Rydberg blockade on an 8-site patch of the triangular lattice, at detuning Δ = 1

8 atoms sit on a triangular grid of spacing 1 (dots are empty):
   1   2   3
 4   5   .
   6   7   8
A radius of 1.3 blockades 11 pairs: 1–2, 1–4, 1–5, 2–3, 2–5, 4–5, 4–6, 5–6, 5–7, 6–7, 7–8. No such pair may be doubly excited. In units of half the Rabi frequency, H = −Σ σˣᵢ − Δk on the allowed configurations, where k counts excited atoms and Δ = 1. Bound the lowest energy E₀.

Bounds, including those on Hψ/ψ, ⟨k⟩ and the cliques' levels, are rounded outwards (lower ones down, upper ones up). Widths come from the printed bounds.

Keeping the blockade only inside the cliques {1}, {2,3}, {4,5,6}, {7,8} enlarges the space, which can only lower the energy. Each clique is then a superatom whose drive grows as √size, with lowest level −(1 + √(1 + 4×3))/2 > −2.303, −(1 + √(1 + 4×2))/2 = −2 and −(1 + √(1 + 4×1))/2 > −1.619, so E₀ ≥ −2.303 − 2×2 − 1.619 = −7.922.

Off-diagonal elements are ≤ 0, so E₀ ≥ min Hψ/ψ for any ψ > 0 (Barta). The N(k) configurations with k excitations leave at most F(k) atoms free to be excited. Take ψ = 1ᵏ. Then Hψ/ψ (last column) is lowest for an excited set that leaves the most free:
k | N | such a set | its free atoms | F | −k − k − F ≥
0 | 1 | {} | {1…8} | 8 | −8
1 | 8 | {3} | {1,4…8} | 6 | −8
2 | 17 | {3,8} | {1,4,5,6} | 4 | −8
3 | 11 | {1,3,6} | {8} | 1 | −7
4 | 1 | {1,3,6,8} | {} | 0 | −8
So this ψ gives E₀ ≥ −8.00. From above, ψ = 1ᵏ weights the rows by N×1ᵏ ≈ 1, 8, 17, 11, 1. The unrounded weights give ⟨k⟩ ≥ 2.078, so E₀ ≤ −(1 + 2/1)⟨k⟩ ≤ −6.23.

Now let ψ be any function of k. Barta gives E₀ ≥ −7.61 if every ratio r(k) = ψ(k+1)/ψ(k) has F(k)r(k) ≤ 7.61 − k − k/r(k−1). Rounding each down:
  r(0) = 7.61/8 → 0.951
  r(1) = (7.61 − 1 − 1/0.951)/6 → 0.926
  r(2) = (7.61 − 2 − 2/0.926)/4 → 0.862
  r(3) = (7.61 − 3 − 3/0.862)/1 → 1.129
and finally 7.61 − 4 − 4/1.129 ≈ 0.067 ≥ 0. This is a tridiagonal eigenproblem with squared off-diagonals (k+1)F(k) = 8, 12, 12, 4. Rayleigh's upper bound replaces F(k) by its mean (k+1)N(k+1)/N(k), giving 8, 2²×17/8 ≈ 8.50, 3²×11/17 ≈ 5.82, 4²×1/11 ≈ 1.45.

Or each excited atom brings its own factor:
atoms | neighbours | factor | true occupation ≈
3, 8 | 3: {2} | 1.24 | 0.66
1, 6 | 1: {2,4,5} | 1.18 | 0.55
2, 7 | 2: {1,3,5} | 0.7 | 0.04
4 | 4: {1,5,6} | 0.7 | 0.05
5 | 5: {1,2,4,6,7} | 0.37 | 0.02
Of the 38 configurations, none is worse than the first of these three:
  {3,5,8} excited, none free: −3 − 2/1.24 − 1/0.37 ≥ −7.316
  none excited, all free: −2×1.18 − 3×0.7 − 2×1.24 − 0.37 ≥ −7.310
  {1,3,6,8} excited, none free: −4 − 2/1.18 − 2/1.24 ≥ −7.308
So E₀ ≥ −7.316, against −8.00 with one factor.

Barta's and Rayleigh's bounds, each optimized separately, with parameters counted after symmetry and widths relative to the 2.6729 that driving provably gains below −4:
  ψ(k), from the two tridiagonal eigenvalues (4 parameters): [−7.6010, −6.2970], 49%
  a factor per excited atom (5 parameters): [−7.3054, −6.6523], 24%
  × a function of k (8 parameters): [−6.9786, −6.6597], 12%
  × a factor per free atom (12 parameters): [−6.7219, −6.6720], 1.9%
  × pair factors at distance 2 in the blockade graph (15 parameters): [−6.7025, −6.6722], 1.1%
  eigenvector (all 38 configurations): [−6.6730, −6.6729]

Elsewhere ψ(k) gives [−1.80, −1.68] at Δ = −4, [−5.50, −4.50] at Δ = 0, [−10.30, −9.02] at Δ = 2 and [−80.21, −80.07] at Δ = 20. For large Δ the ends approach −4Δ − 4/Δ and −4Δ − 1.45/Δ.